How much charge puts BHe⁶⁺'s 1sσ level at −18?

An electron in ℝ³ has H = −½Δ − λ(5/r_A + 2/r_B) in atomic units, with A and B fixed 0.5 apart. 1sσ is the lowest level with axial angular momentum 0. We enclose the coupling λ at which its energy is −18.

Bounds are rounded outwards (lower ones down, upper ones up), and the denominator ⟨P·WP⟩ is rounded down. Gaps come from the printed bounds.

Put ξ = (r_A+r_B)/0.5, η = (r_B−r_A)/0.5 and ψ = e^(−1.5ξ)P(ξ,η). Times 2r_Ar_B, the equation becomes LP = λWP, with W = 3.5ξ + 1.5η ≥ 2 and
LP = −(ξ²−1)(P_ξξ − 3P_ξ) − 2ξ(P_ξ − 1.5P) − (1−η²)(P_ηη − 2.25P) + 2ηP_η.
L is symmetric for the weight e^(−3ξ), under which ξ and η are independent, with ⟨ξ⟩ = 4/3, ⟨ξ²⟩ = 17/9, ⟨η²⟩ = 1/3, ⟨η⁴⟩ = 1/5, ⟨η⁶⟩ = 1/7, ⟨η⁸⟩ = 1/9 and ⟨η¹⁰⟩ = 1/11.

λ is the lowest eigenvalue of this problem, and Temple's bound needs a floor ρ under the second. The values of 1/λ are the eigenvalues of the attraction relative to −½Δ + 18. For one charge Z they are (1/6)Z times 1 (once), 1/2, 1/3, …, from hydrogen's levels at m = 0. By Weyl's inequality, the sum's second is at most A's second plus B's first. So 1/λ₂ ≤ (5/6)(1/2) + (1/3)(1), and ρ = 4/3 will do. Adding the two top ones already gives λ ≥ 6/7.

L acts as
L(1) = 2.25 + 3ξ − 2.25η²,
L(η) = 4.25η + 3ξη − 2.25η³,
L(η²) = −2 + 8.25η² + 3ξη² − 2.25η⁴,
L(η³) = −6η + 14.25η³ + 3ξη³ − 2.25η⁵,
so P = 4 + 4η + 3η² + η³ has LP = 3 + 12ξ + 11η + 12ξη + 15.75η² + 9ξη² + 5.25η³ + 3ξη³ − 6.75η⁴ − 2.25η⁵ and WP = 14ξ + 6η + 14ξη + 6η² + 10.5ξη² + 4.5η³ + 3.5ξη³ + 1.5η⁴.
Then ⟨P·LP⟩/⟨P·WP⟩ ≈ 188.943/180.307, the mean, is between 1.0478 and 1.0479, so λ ≤ 1.0479. The residual f = LP − 1.05WP is
3 − 2.7ξ + 4.7η − 2.7ξη + 9.45η² − 2.025ξη² + 0.525η³ − 0.675ξη³ − 8.325η⁴ − 2.25η⁵.
Averaged over η, f² is about 26.560 − 39.431ξ + 14.979ξ², and its exact coefficients give ⟨f²⟩ ≤ 2.28. The variance is at most ⟨f²/W⟩/⟨P·WP⟩, and W ≥ 2 puts that under 2.28/(2×180.307) ≤ 0.00633. Temple's bound, mean − variance/(ρ − mean), is λ ≥ 1.0478 − 0.00633/(4/3 − 1.0479) ≥ 1.025.

Goerisch's device recovers what W ≥ 2 wastes: for any polynomial w, ⟨f²/W⟩ ≤ 2⟨fw⟩ − ⟨Ww²⟩ + ⟨(f−Ww)²⟩/2. From 1.14 at w = 0, the best w of degrees (0,1) in ξ and η gives 1.07 (λ ≥ 1.0270), (1,2) gives 0.579 (λ ≥ 1.0365), (1,4) gives 0.406 (λ ≥ 1.0399), (2,6) gives 0.363 (λ ≥ 1.0407) and (4,8) gives 0.356 (λ ≥ 1.0408).

At w = 0, dropping any term but the 4 from 4 + 4η + 3η² + η³ leaves [0.47, 1.14] without 4η, [0.62, 1.09] without 3η² and [0.980, 1.052] without η³.

Lehmann's method maximizes Temple's bound over all P of given degrees in ξ and η, still with ρ = 4/3. The small w has the same degrees as P, and the large w, which the gap refers to, one more in ξ and two more in η. Each row raises whichever degree turns out to help more.
degrees | λ ≥ (small w) | λ ≥ (large w) | λ ≤ | gap/λ | time
(0,0) | 0.131 | 0.701 | 1.179 | 46% | 3 ms
(0,1) | 0.751 | 0.921 | 1.079 | 15% | 5 ms
(0,2) | 0.996 | 1.023 | 1.051 | 2.7% | 7 ms
(0,3) | 1.0292 | 1.0403 | 1.0478 | 0.72% | 10 ms
(1,3) | 1.0425 | 1.0445 | 1.0467 | 0.21% | 30 ms
(1,4) | 1.04579 | 1.04619 | 1.04649 | 0.029% | 40 ms
(2,4) | 1.046271 | 1.046369 | 1.046463 | 0.0090% | 90 ms
(2,5) | 1.046413 | 1.046440 | 1.046459 | 0.0018% | 0.1 s
(3,5) | 1.0464492 | 1.0464540 | 1.0464580 | 0.00038% | 0.1 s

By scaling, charges 5 and 2 at the distance 0.5λ have the energy (−18)/λ². By the virial theorem, distance times energy falls as they part, so BHe⁶⁺ at 0.5 has 1sσ above (−18)/1.046454 ≥ −17.21.